A trapped particle with a non-parabolic dispersion

(a) A particle on the line has the energy K + x², with ħ = 1 and K = p⁴/4 − p³ − p/4, where p is its momentum. Enclose its lowest level, written E₀.
(b) As in (a), with K = p⁴/2 − p³ − p/4.
(c) As in (a), with K = 9p⁴ − p³ − p/4.

Bounds are rounded outwards (lower ones down, upper ones up). Gaps and percentages come from the rounded numbers as printed.

(a) In momentum space the trap acts as the kinetic energy and K as the potential. Renaming p as x gives H = −d²/dx² + V. Here V = x⁴/4 − x³ − x/4.

For real W(x), integrating ‖ψ′ + Wψ‖² by parts gives H = A†A + U, with A = d/dx + W and U = V + W′ − W². As A†A ≥ 0, E₀ ≥ inf U, and a number lies under U if the difference can be written with no negative term.

With W = ax², U = (1/4 − a²)x⁴ − x³ + (2a − 1/4)x, and inf U is largest near a = 0.0358. For W = x²/30,
  W′ = x/15 and W² = x⁴/900
  U = 56x⁴/225 − x³ − 11x/60
  U + 15/2 = 56x⁴/225 − x³ − 11x/60 + 15/2 = (56/225)(x² − 225x/112 − 3)² + (8213/16800)(x − 140/43)² + 251/3225 ≥ 0
so E₀ ≥ −15/2 = −7.5.

With W = bx² + a, U = (1/4 − b²)x⁴ − x³ − 2abx² + (2b − 1/4)x − a², and inf U is largest near a = −2.41 and b = 0.287. For W = 7x²/24 − 29/12,
  W′ = 7x/12 and W² = 49x⁴/576 − 203x²/144 + 841/144
  U = 95x⁴/576 − x³ + 203x²/144 + x/3 − 841/144
  U + 47/8 = 95x⁴/576 − x³ + 203x²/144 + x/3 + 5/144 = (95/576)(x² − 288x/95 − 1/3)² + 319x²/82080 + 85/5184 ≥ 0
so E₀ ≥ −47/8 > −5.88.

Upper bound. The mean energy of any trial state is at least E₀. Take ψ = φ = e^(−(x − 17/6)²), so that ψ′/φ = 17/3 − 2x. Averaging over the normalized φ², x is Gaussian with mean 17/6 and variance 1/4, so ⟨x⟩ = 17/6, ⟨x²⟩ = 149/18, ⟨x³⟩ = 1343/54 and ⟨x⁴⟩ = 49685/648. Then
  kinetic = ⟨4x² − 68x/3 + 289/9⟩ = 298/9 − 578/9 + 289/9 = 1
  potential = ⟨x⁴/4 − x³ − x/4⟩ = 49685/2592 − 1343/54 − 17/24 = −16615/2592
and E₀ ≤ 1 − 16615/2592 = −14023/2592 < −5.41.

So −5.88 ≤ E₀ ≤ −5.41, a gap of 23% of the zero-point energy (2.06). Numerically (uncertified) E₀ ≈ −5.441. On the same scale the lower bounds −7.50 and −5.88 miss it by 100% and 21%, and the upper by 1.5%.

(b) Here V = x⁴/2 − x³ − x/4.

With W = ax², U = (1/2 − a²)x⁴ − x³ + (2a − 1/4)x, and inf U is largest near a = 0.229. For W = x²/4,
  W′ = x/2 and W² = x⁴/16
  U = 7x⁴/16 − x³ + x/4
  U + 7/8 = 7x⁴/16 − x³ + x/4 + 7/8 = (7/16)(x² − 8x/7 − 4/5)² + (9/70)(x − 77/36)² + 49/7200 ≥ 0
so E₀ ≥ −7/8 > −0.88.

With W = bx² + a, U = (1/2 − b²)x⁴ − x³ − 2abx² + (2b − 1/4)x − a², and inf U is largest near a = −0.455 and b = 0.359. For W = x²/3 − 1/2,
  W′ = 2x/3 and W² = x⁴/9 − x²/3 + 1/4
  U = 7x⁴/18 − x³ + x²/3 + 5x/12 − 1/4
  U + 1/3 = 7x⁴/18 − x³ + x²/3 + 5x/12 + 1/12 = (7/18)(x² − 9x/7 − 5/12)² + 11x²/756 + 41/2592 ≥ 0
so E₀ ≥ −1/3 > −0.34.

Upper bound. Take ψ = φ = e^(−(x − 1)²/2), so that ψ′/φ = 1 − x. Averaging over the normalized φ², x is Gaussian with mean 1 and variance 1/2, so ⟨x⟩ = 1, ⟨x²⟩ = 3/2, ⟨x³⟩ = 5/2 and ⟨x⁴⟩ = 19/4. Then
  kinetic = ⟨x² − 2x + 1⟩ = 3/2 − 2 + 1 = 1/2
  potential = ⟨x⁴/2 − x³ − x/4⟩ = 19/8 − 5/2 − 1/4 = −3/8
and E₀ ≤ 1/2 − 3/8 = 1/8 < 0.13.

So −0.34 ≤ E₀ ≤ 0.13, a gap of 37% of the zero-point energy (1.27). Numerically (uncertified) E₀ ≈ 0.040. On the same scale the lower bounds −0.88 and −0.34 miss it by 72% and 30%, and the upper by 7.1%.

(c) Here V = 9x⁴ − x³ − x/4.

With W = ax, U = 9x⁴ − x³ − a²x² − x/4 + a, and inf U is largest near a = 1.92. For W = 2x,
  W′ = 2 and W² = 4x²
  U = 9x⁴ − x³ − 4x² − x/4 + 2
  U − 5/4 = 9x⁴ − x³ − 4x² − x/4 + 3/4 = 9(x² − x/18 − 1/4)² + (1/3)(x − 3/4)² + 5x²/36 ≥ 0
so E₀ ≥ 5/4 = 1.25.

Upper bound. Take ψ = φ = e^(−3x²/2), so that ψ′/φ = −3x. Averaging over the normalized φ², x is Gaussian with mean 0 and variance 1/6, so ⟨x⟩ = 0, ⟨x²⟩ = 1/6, ⟨x³⟩ = 0 and ⟨x⁴⟩ = 1/12. Then
  kinetic = ⟨9x²⟩ = 3/2
  potential = ⟨9x⁴ − x³ − x/4⟩ = 3/4
and E₀ ≤ 3/2 + 3/4 = 9/4 = 2.25.

So 1.25 ≤ E₀ ≤ 2.25, a gap of 45% of the zero-point energy (2.23). Numerically (uncertified) E₀ ≈ 2.189. On the same scale the lower bound misses it by 42%, and the upper by 2.7%.